Moment hierarchy for a compass–Γ-type model on a six-coordinated cubic net, K = (−1, −1), Γ = 0.2

Spins 1/2 with Pauli matrices σ = (X, Y, Z) sit on an infinite six-coordinated cubic net. Its 3D cell has six sites (A1 to A6), and A4(−1,0,−1) is A4 shifted by (−1,0,−1) cells. Each cell's 18 bonds form two symmetry classes:
class 1, K₁ = −1: x-bonds A1–A4, A1–A4(−1,0,−1), A2–A6, A2–A6(−1,−1,0), A3–A5(0,1,0), A3–A5(0,0,−1) (making chains)
class 2, K₂ = −1: y-bonds A1–A2, A1–A3, A1–A5, A1–A6, A2–A3(0,0,1), A2–A4(−1,0,0), A2–A5, A3–A4(−1,0,−1), A3–A6, A4–A5, A4–A6(0,−1,0), A5–A6(0,−1,0) (making a connected net)
H = Σ K σᵞᵢσᵞⱼ + Γ Σ (σᵅᵢσᵝⱼ + σᵝᵢσᵅⱼ) counts each bond once, with Γ = 0.2. Here γ is the bond's own axis, and α and β are the other two. Bound the ground-state energy per site, e.

Bounds and proved ranges are rounded outwards (lower ends down, upper ends up), and a tiny safety margin can shift even round values. Gaps and percentages come from the printed numbers.

Let k₁, k₂ be the means of ⟨σᵞσᵞ⟩ over each class and g₁, g₂ those of ⟨σᵅσᵝ + σᵝσᵅ⟩ over each class. Then e = −k₁ − 2k₂ + 0.2 g₁ + 0.4 g₂. One bond is diagonal in Bell states, with levels 1, 1, −1.4, −0.6. Term by term, e ≥ −3 × 1.4 = −4.2000.

Any state bounds e from above. These repeat a unit along the given cell vectors, perhaps with commuting or disjoint gates on top, so that interval arithmetic can evaluate them on the infinite lattice.
optimized unit | repeated by | e ≤
six unentangled spins | (1,0,0) (0,1,0) (0,0,1) | −2.0214
six spins with 18 commuting gates exp(−iθSᶻSᶻ), one a bond, in local axes | (1,0,0) (0,1,0) (0,0,1) | −2.1083
one 14-site and one 10-site cluster | (1,2,1) (1,1,−1) (1,0,1) | −2.0713
one 14-site and one 10-site cluster joined by six 4-site gates | (1,2,1) (1,1,−1) (1,0,1) | −2.0985

The matrix ⟨P†Q⟩ over any list of operators is positive semidefinite in every state. A ground state averaged over symmetries keeps its energy, so entries can be equated under translations and 12 point operations, and many vanish or coincide by spin symmetries and time reversal. Optimizing over the remaining entries, or moments, is a semidefinite program, whose dual certificate is verified in interval arithmetic. The list is centred on A1, with 1 included, and reach is the sum of an operator's sites' distances from the centre, in bonds. For example, with A1, A4, A2, A4(−1,0,−1) as sites 0 to 3, the matrix's real part includes
P \ Q | X₀ | X₁ | X₃ | iZ₀Z₁ | iZ₀Z₃
X₀ | 1 | k₁ | k₁ | (1/2)g₁ | (1/2)g₁
X₁ | k₁ | 1 | ⟨X₁X₃⟩ | (1/2)g₁ | 0
X₃ | k₁ | ⟨X₁X₃⟩ | 1 | 0 | (1/2)g₁
iZ₀Z₁ | (1/2)g₁ | (1/2)g₁ | 0 | 1 | ⟨Z₁Z₃⟩
iZ₀Z₃ | (1/2)g₁ | 0 | (1/2)g₁ | ⟨Z₁Z₃⟩ | 1

rung | operators added (how many) | moments | e ≥ | relative gap to −2.1083 | uncertified k₁, k₂, g₁, g₂ | seconds
1 | X, Y, Z to reach 1 (21); H's own bond strings to reach 1 (18) | 54 | −2.2219 | 5.4% | 0.31, 0.85, −0.35, −0.34 | <0.1
2 | X, Y, Z to reach 2 (69); H's own bond strings to reach 2 (33) | 441 | −2.2091 | 4.8% | 0.30, 0.86, −0.32, −0.30 | 0.2
3 | other Pauli strings on bonds to reach 2 (66) | 1158 | −2.1525 | 2.1% | 0.20, 0.91, −0.30, −0.21 | 1
4 | X, Y, Z to reach 3 (195); H's own bond strings to reach 3 (93) | 3582 | −2.1416 | 1.6% | 0.18, 0.92, −0.29, −0.20 | 18

Starting from rung 3's −2.1525, each group of operators is either dropped or extended by one shell, and the extensions' gains were used to choose rung 4:
operators | e ≥ if dropped | next reach (how many) | moments | e ≥ if extended
X, Y, Z | −2.1958 | 3 (195) | 1929 | −2.1421
H's own bond strings | −2.1547 | 3 (93) | 2811 | −2.1503
other Pauli strings on bonds | −2.2091 | not run | – | –
Dropping other Pauli strings on bonds costs most, 0.0566 or 128% of that rung's gap. Of the extensions that were run, that of X, Y, Z gains most, 0.0104 or 24% of that rung's gap.

Rung 4 raises the −4.2000 found by hand to −2.1416, with a separate certificate that isn't printed. So −2.1416 ≤ e ≤ −2.1083, which is 0.0869 to 0.1202 below the unentangled state's −2.0214. Minimizing and maximizing a mean under rung 3 and e ≤ −2.1083 bounds it too.
symmetry-averaged mean | rung 4, uncertified | best trial state | proved range
k₁ | 0.175 | 0.131 | 0.061 to 0.350
k₂ | 0.915 | 0.940 | 0.771 to 0.981
g₁ | −0.290 | −0.269 | not run
g₂ | −0.195 | −0.108 | −0.436 to 0.003

At other values of Γ, rung 3 and a state with commuting gates, its repeating unit and angles chosen afresh for each row, give these bounds, beside the rung's uncertified means:
Γ | e ≥ | e ≤ | relative gap | k₁ | k₂ | g₁ | g₂
−0.4 | −2.3873 | −2.2723 | 5.1% | 0.28 | 0.72 | 0.65 | 0.49
−0.2 | −2.1525 | −2.1083 | 2.1% | 0.20 | 0.91 | 0.30 | 0.21
0 | −2.0825 | −2.0620 | 0.99% | 0.18 | 0.95 | 0.00 | 0.00
0.4 | −2.3873 | −2.2723 | 5.1% | 0.28 | 0.72 | −0.65 | −0.49
0.6 | −2.7790 | −2.5895 | 7.3% | 0.38 | 0.55 | −0.81 | −0.69
1 | −3.7217 | −3.4599 | 7.6% | 0.44 | 0.42 | −0.83 | −0.81